Three-index conditions on a few orbitals: BO₂, (7e, 6o)

The model geometry is linear, with these bond lengths in Å: each B–O 1.26. H is the Coulomb Hamiltonian of 7 electrons in the 6 natural orbitals of a ²B₃g CASSCF/cc-pVDZ solution, with 7 inner orbitals (4 ag, 3 b₁u) kept full. This finite model is defined by its integrals in double precision, and its lower bounds say nothing about the continuum.

Orbitals (D2h labels; main atomic weights):
1 (b₃u): π(B–O); O 2p 73%, B 2p 26%
2 (b₂g): nonbonding π; O 2p 99%
3 (b₂u): π(B–O); O 2p 68%, B 2p 31%
4 (b₃g): nonbonding π; O 2p 99%
5 (b₂u): π*(B–O); B 2p 67%, O 2p 31%
6 (b₃u): π*(B–O); B 2p 72%, O 2p 25%

The determinant Φ with occupations |222100⟩ and unpaired spins up lies at −174.4022 hartree. E is H's lowest doublet eigenvalue, in millihartree (mEh) from there, and −E will be called the correlation energy. On which orbitals must T1 and T2′ be imposed to mend the DQG lower bound?

Energy bounds are rounded outwards (lower ones down, upper ones up). The gaps and percentages that follow come from the printed numbers.

⟨H⟩ is linear in the one- and two-electron density matrices (the moments), so its minimum under conditions that every state obeys is a lower bound, here certified in interval arithmetic. The minimizing moments are called the optimum. With annihilators a, occupations n = a†a and their total N, ⟨B†B⟩ ≥ 0 for any linear combination B of monomials aa (D), a†a† (Q) or a†a (G). For aaa (T1) or a†aa (T2), the three-electron terms cancel in ⟨B†B + BB†⟩ ≥ 0. T2′ is ⟨B†B + CC†⟩ ≥ 0, where C is of type a†aa and B adds single annihilators to it. With S_z = S = 1/2, the sum rules are ⟨X(N↑ − 4)⟩ = ⟨X(N↓ − 3)⟩ = ⟨XS₊⟩ = 0 for X = 1 or a†a.

Full CI (51 ²B₃g functions) gives a state Ψ with the leading weights |222100⟩ 0.907, |221110⟩ 0.038, |211201⟩ 0.026, |121111⟩ 0.0083, |220120⟩ 0.0081, |202102⟩ 0.0030 and occupations 1.984, 1.962, 1.907, 1.026, 0.068, 0.054. Another doublet lies only about 4.3 mEh higher, so an optimum may resemble a mixture of states more than Ψ. Ψ proves E ≤ −104.309 and is numerically exact, so a lower bound's gap to that is its own slack. DQG gives E ≥ −117.30 in 0.2 s, a gap of 12.991 mEh, or 12% of the correlation energy.

Restricted to k orbitals, T1 and T2′ are matrices with one row for each operator, or C(2k,3) + 2k C(2k,2) + 2k rows. The DQG optimum, with (uncertified) occupations 1.937, 1.575, 1.927, 1.412, 0.079, 0.069, violates them by over 10⁻⁵ on 2 of the 15 pairs, 14 of the 20 triples and 14 of the 15 quadruples of orbitals. An eigenvalue is the least value of a condition's mean square over B with coefficients of norm 1. Each line below adds the conditions on one of the most violated sets to DQG, or on all sets of a size at once, as separate matrices.
orbitals | rows | lowest eigenvalue | E ≥ | DQG gap closed
{2,6} | 32 | −0.0026 | −117.27 | 0.2%
{4,5} | 32 | −0.0013 | −117.28 | 0.2%
{1,2,6} | 116 | −0.020 | −115.60 | 13%
{3,4,5} | 116 | −0.020 | −115.70 | 12%
{2,5,6} | 116 | −0.014 | −116.51 | 6.1%
{1,2,3,6} | 288 | −0.020 | −115.33 | 15%
{1,2,4,6} | 288 | −0.020 | −115.53 | 14%
{1,2,5,6} | 288 | −0.020 | −115.29 | 15%
{1,3,4,5} | 288 | −0.020 | −115.41 | 15%
all pairs | 480 | – | −117.26 | 0.3%
all triples | 2320 | – | −115.17 | 16%
all quadruples | 4320 | – | −114.30 | 23%

Now grow the best of those quadruples, 1 [π(B–O)], 2 [nonbonding π] and 5, 6 [π*(B–O)], by adding each time the orbital that exposes the lowest eigenvalue. The DQG optimum violates T1 on the set. For B = a₆↓a₂↓a₁↓ (braces are anticommutators), {B†, B} = n₁↓n₂↓n₆↓ + (1−n₁↓)(1−n₂↓)(1−n₆↓) = 1 − n₁↓ − n₂↓ − n₆↓ + n₁↓n₂↓ + n₁↓n₆↓ + n₂↓n₆↓ has the rounded mean 0.000 in Ψ, but −0.020 in that optimum.
The DQG optimum violates T2′ on the set. For B = a†₅↓a₆↓a₂↓, {B†, B} = n₂↓(1−n₅↓)n₆↓ + (1−n₂↓)n₅↓(1−n₆↓) = n₅↓ − n₂↓n₅↓ + n₂↓n₆↓ − n₅↓n₆↓ has the mean 0.006 in Ψ, but −0.014 in that optimum. With 288 rows on {1,2,5,6} (0.3 s), E ≥ −115.29: 15% of the DQG gap is closed.

Adding orbital 3 or 4 would expose an eigenvalue of −0.0075 or −0.010, so 4 [nonbonding π] is next. The previous optimum violates T1 on the enlarged set. Take B₁ = a₅↓a₂↓a₁↓ and B₂ = a₆↓a₄↓a₁↓.
rounded mean of | Ψ | optimum
{B₁†, B₁} = n₁↓n₂↓n₅↓ + (1−n₁↓)(1−n₂↓)(1−n₅↓) = 1 − n₁↓ − n₂↓ − n₅↓ + n₁↓n₂↓ + n₁↓n₅↓ + n₂↓n₅↓ | 0.018 | 0.032
{B₂†, B₂} = n₁↓n₄↓n₆↓ + (1−n₁↓)(1−n₄↓)(1−n₆↓) | 0.013 | 0.006
{B₁†, B₂} = [n₁↓ + (1−n₁↓)]a†₂↓a†₅↓a₆↓a₄↓ = a†₂↓a†₅↓a₆↓a₄↓ | −0.013 | −0.023
In the last column the cross term's size exceeds the Cauchy–Schwarz limit √(0.032×0.006) = 0.014. For B = B₁ + 2B₂, ⟨B†B + BB†⟩ = 0.032 + 4×0.006 − 4×0.023 = −0.036, against 0.018 in Ψ.
The previous optimum violates T2′ on the enlarged set. Take B₁ = a†₆↑a₅↓a₂↓, B₂ = a†₆↑a₆↓a₄↓ and B₃ = a†₅↑a₅↓a₄↓.
rounded mean of | Ψ | optimum
{B₁†, B₁} = n₂↓n₅↓(1−n₆↑) + (1−n₂↓)(1−n₅↓)n₆↑ = n₆↑ + n₂↓n₅↓ − n₂↓n₆↑ − n₅↓n₆↑ | 0.0211 | 0.0230
{B₂†, B₂} = n₄↓(1−n₆↑)n₆↓ + (1−n₄↓)n₆↑(1−n₆↓) | 0.0180 | 0.0209
{B₃†, B₃} = n₄↓(1−n₅↑)n₅↓ + (1−n₄↓)n₅↑(1−n₅↓) | 0.0110 | 0.0085
{B₁†, B₂} = [(1−n₆↑) + n₆↑]a†₂↓a†₅↓a₆↓a₄↓ = a†₂↓a†₅↓a₆↓a₄↓ | −0.0129 | −0.0225
{B₁†, B₃} = −[n₅↓ + (1−n₅↓)]a†₂↓a†₅↑a₆↑a₄↓ = −a†₂↓a†₅↑a₆↑a₄↓ | 0.0016 | 0.0122
{B₂†, B₃} = [n₄↓ + (1−n₄↓)]a†₅↑a†₆↓a₆↑a₅↓ = a†₅↑a†₆↓a₆↑a₅↓ | −0.0017 | −0.0016
For B = B₁ + B₂ − B₃, the last column gives ⟨B†B + BB†⟩ = 0.0230 + 0.0209 + 0.0085 − 2×0.0225 − 2×0.0122 + 2×0.0016 = −0.0138, against 0.0245 in Ψ. With 580 rows on {1,2,4,5,6} (0.4 s), E ≥ −113.38: 30% of the DQG gap is closed.

Orbital 3 [π(B–O)] comes last. The previous optimum violates T1 on the enlarged set. Take B₁ = a₆↓a₄↓a₃↓ and B₂ = a₆↓a₂↓a₁↓.
rounded mean of | Ψ | optimum
{B₁†, B₁} = n₃↓n₄↓n₆↓ + (1−n₃↓)(1−n₄↓)(1−n₆↓) = 1 − n₃↓ − n₄↓ − n₆↓ + n₃↓n₄↓ + n₃↓n₆↓ + n₄↓n₆↓ | 0.0184 | 0.0309
{B₂†, B₂} = n₁↓n₂↓n₆↓ + (1−n₁↓)(1−n₂↓)(1−n₆↓) | 0.0003 | 0.0000
{B₁†, B₂} = [n₆↓ + (1−n₆↓)]a†₃↓a†₄↓a₂↓a₁↓ = a†₃↓a†₄↓a₂↓a₁↓ | −0.0004 | 0.0110
In the last column B₂ has a mean square of about zero, which by Cauchy–Schwarz leaves no room for such a cross term. For B = B₁ − 2B₂, ⟨B†B + BB†⟩ = 0.0309 + 4×0.0000 − 4×0.0110 = −0.0131, against 0.0212 in Ψ.
The previous optimum violates T2′ on the enlarged set. Take B₁ = a†₁↓a₄↓a₃↓, B₂ = a†₂↓a₅↓a₃↓ and B₃ = a†₆↓a₅↓a₄↓.
rounded mean of | Ψ | optimum
{B₁†, B₁} = (1−n₁↓)n₃↓n₄↓ + n₁↓(1−n₃↓)(1−n₄↓) = n₁↓ − n₁↓n₃↓ − n₁↓n₄↓ + n₃↓n₄↓ | 0.0192 | 0.0481
{B₂†, B₂} = (1−n₂↓)n₃↓n₅↓ + n₂↓(1−n₃↓)(1−n₅↓) | 0.0412 | 0.0316
{B₃†, B₃} = n₄↓n₅↓(1−n₆↓) + (1−n₄↓)(1−n₅↓)n₆↓ | 0.0099 | 0.0039
{B₁†, B₂} = −[n₃↓ + (1−n₃↓)]a†₂↓a†₄↓a₅↓a₁↓ = −a†₂↓a†₄↓a₅↓a₁↓ | −0.0001 | 0.0006
{B₁†, B₃} = −[n₄↓ + (1−n₄↓)]a†₃↓a†₆↓a₅↓a₁↓ = −a†₃↓a†₆↓a₅↓a₁↓ | −0.0081 | −0.0115
{B₂†, B₃} = [n₅↓ + (1−n₅↓)]a†₃↓a†₆↓a₄↓a₂↓ = a†₃↓a†₆↓a₄↓a₂↓ | −0.0130 | −0.0109
For B = B₁ + B₂ + 3B₃, the last column gives ⟨B†B + BB†⟩ = 0.0481 + 0.0316 + 9×0.0039 + 2×0.0006 − 6×0.0115 − 6×0.0109 = −0.0184, against 0.0227 in Ψ. With 1,024 rows on {1,2,3,4,5,6} (1.2 s), E ≥ −104.994: 95% of the DQG gap is closed, and 0.685 mEh (0.66% of the correlation energy) is left.

Leaving one orbital out loses part of the full gain, from DQG to T1 and T2′ on all orbitals:
orbital | occupation in Ψ | E ≥ | share of the full gain lost
1 [π(B–O)] | 1.984 | −113.18 | 67%
2 [nonbonding π] | 1.962 | −113.24 | 67%
3 [π(B–O)] | 1.907 | −113.38 | 68%
4 [nonbonding π] | 1.026 | −113.10 | 66%
5 [π*(B–O)] | 0.068 | −113.65 | 70%
6 [π*(B–O)] | 0.054 | −114.40 | 76%